Stark shift of propiolamide at 80 kV/cm

Treat propiolamide (SMILES C#CC(N)=O) as a rigid rotor with principal axes a, b and c, ignoring nuclear spin and any torsion or inversion (whose tunnelling can average away a component of a real dipole). Its calculated dipole (B3LYP/def2-SVPD) is 1.09 D along the a axis, 3.81 D along the b axis and 0.04 D along the c axis. With no angular momentum about the field, a state is a function of the field's direction n = (x, y, z) in the frame (a, b, c). In GHz, with its rounded rotational constants, a coupling of 0.5034 per D·kV/cm and L = −i n×∇ on the unit sphere,

H = 11.4 L_x² + 4.09 L_y² + 3.01 L_z² − 44x − 153y − 2z.

Bound its lowest eigenvalue E, and how well 80 kV/cm orients the dipole. All claims are about this model, not about experiment.

Bounds, including derived ones and any figure marked "at least", are rounded outwards (lower ones down, upper ones up), and the field term's minimum is rounded down. Gaps and percentages come from the printed bounds.

The field term alone gives E ≥ −159.214. To use the kinetic energy, take Barta's bound E ≥ min Hψ/ψ with ψ = exp(k·n). The linear part of this local energy is (7.1k_x − 44)x + (14.41k_y − 153)y + (15.49k_z − 2)z, and the rest is −11.4(n×k)_x² − 4.09(n×k)_y² − 3.01(n×k)_z². Cancelling the linear part, with k ≈ (6.2, 10.6, 0.129), proves E ≥ −1443, worse than before. The better choice k = (0.8, 2.4, 0.03) has

Hψ/ψ ≈ −38.32x − 118.416y − 1.535z − 17.341x² + 11.558xy + 0.196xz − 1.937y² + 1.642yz − 68.282z².

Add 68.36(x² + y² + z² − 1), which is zero, and complete the squares:

51.02(x + 0.1133y + 0.001924z − 0.3755)² + 65.77(y + 0.01231z − 0.8672)² + 0.06824(z − 0.419)² − 125.033.

Done in exact fractions, this gives E ≥ −125.04.

From above, k = (1.1, 3.2, 0) has |⟨n⟩| = coth 2|k| − 1/(2|k|) = 0.852239, with |k| = 3.38378, and energy (0.852239/3.38378)(3.55·1.1² + 7.205·3.2² + 7.745·0² − 44·1.1 − 153·3.2 − 2·0). Hence E ≤ −115.8.

For a convergent ladder, keep the spherical harmonics up to J, and within the rest replace the field term by its minimum, about −159.214. That lowers H and leaves only shell J + 1 coupled; higher shells lie above 3.01(J + 2)(J + 3) − 159.214. At J = 0 the coupled levels solve E = −44²/[3(−152.1 − E)] − 153²/[3(−144.8 − E)] − 2²/[3(−143.7 − E)], and the bound is the least of all these.

J | lower | Ritz (upper) | gap/|E| | time
0 | −190 | 0 | 162% | 5 ms
1 | −172 | −85 | 74% | 6 ms
2 | −152 | −109 | 37% | 5 ms
3 | −130 | −115 | 13% | 6 ms
4 | −118.1 | −116.8 | 1.1% | 8 ms
5 | −117.179 | −117.097 | 0.070% | 8 ms
6 | −117.1303 | −117.1253 | 0.0043% | 10 ms
7 | −117.12782 | −117.12757 | 0.00021% | 10 ms
8 | −117.12772 | −117.12770 | 1.7×10⁻⁵% | 20 ms

So the exponentials miss E by 6.8% from below and 1.1% from above, and the ladder passes them at J = 4 and J = 4. Second-order perturbation theory, −(44²/7.1 + 153²/14.41 + 2²/15.49)/3 = −632, is too low by at least 510. Harmonic libration about the field, with quanta 30.96 and 58.76, gives half their sum less 159.214, or −114.4, too high by at least 2.7. Taken alone, the dipole along a gives [−28.166, −28.165], the dipole along b gives [−111.06, −111.05] and the dipole along c gives [−0.085748, −0.085747]; their sum is too low by at least 22.

E is concave in the field, and its slope against the relative field is −√(44² + 153² + 2²)⟨cos⟩, for the angle between dipole and field. At 79.2 and 80.8 kV/cm it is at least −115.7613 and −118.4954, against at most −117.1277 midway. So (−115.7613 + 117.1277)/0.01 ≤ √(44² + 153² + 2²)⟨cos⟩ ≤ (−117.1277 + 118.4954)/0.01, and for propiolamide ⟨cos⟩ lies in [0.85821, 0.85904]. The last Ritz state has ⟨n⟩ = (0.269, 0.816, 0.01), uncertified, for a dipole along (0.276, 0.961, 0.013). The next eigenvalue of this H, 7.1 above E without a field, lies in [−86.34599, −86.34575] by the last row's matrices, which is 30.7817 to 30.7820 above it.

Gaps and ratios use the printed bounds unless stated. Intermediate decimals and uncertified values are each rounded from full precision. The comparisons with E use the table's best bounds, which are tighter than the worked exponentials'.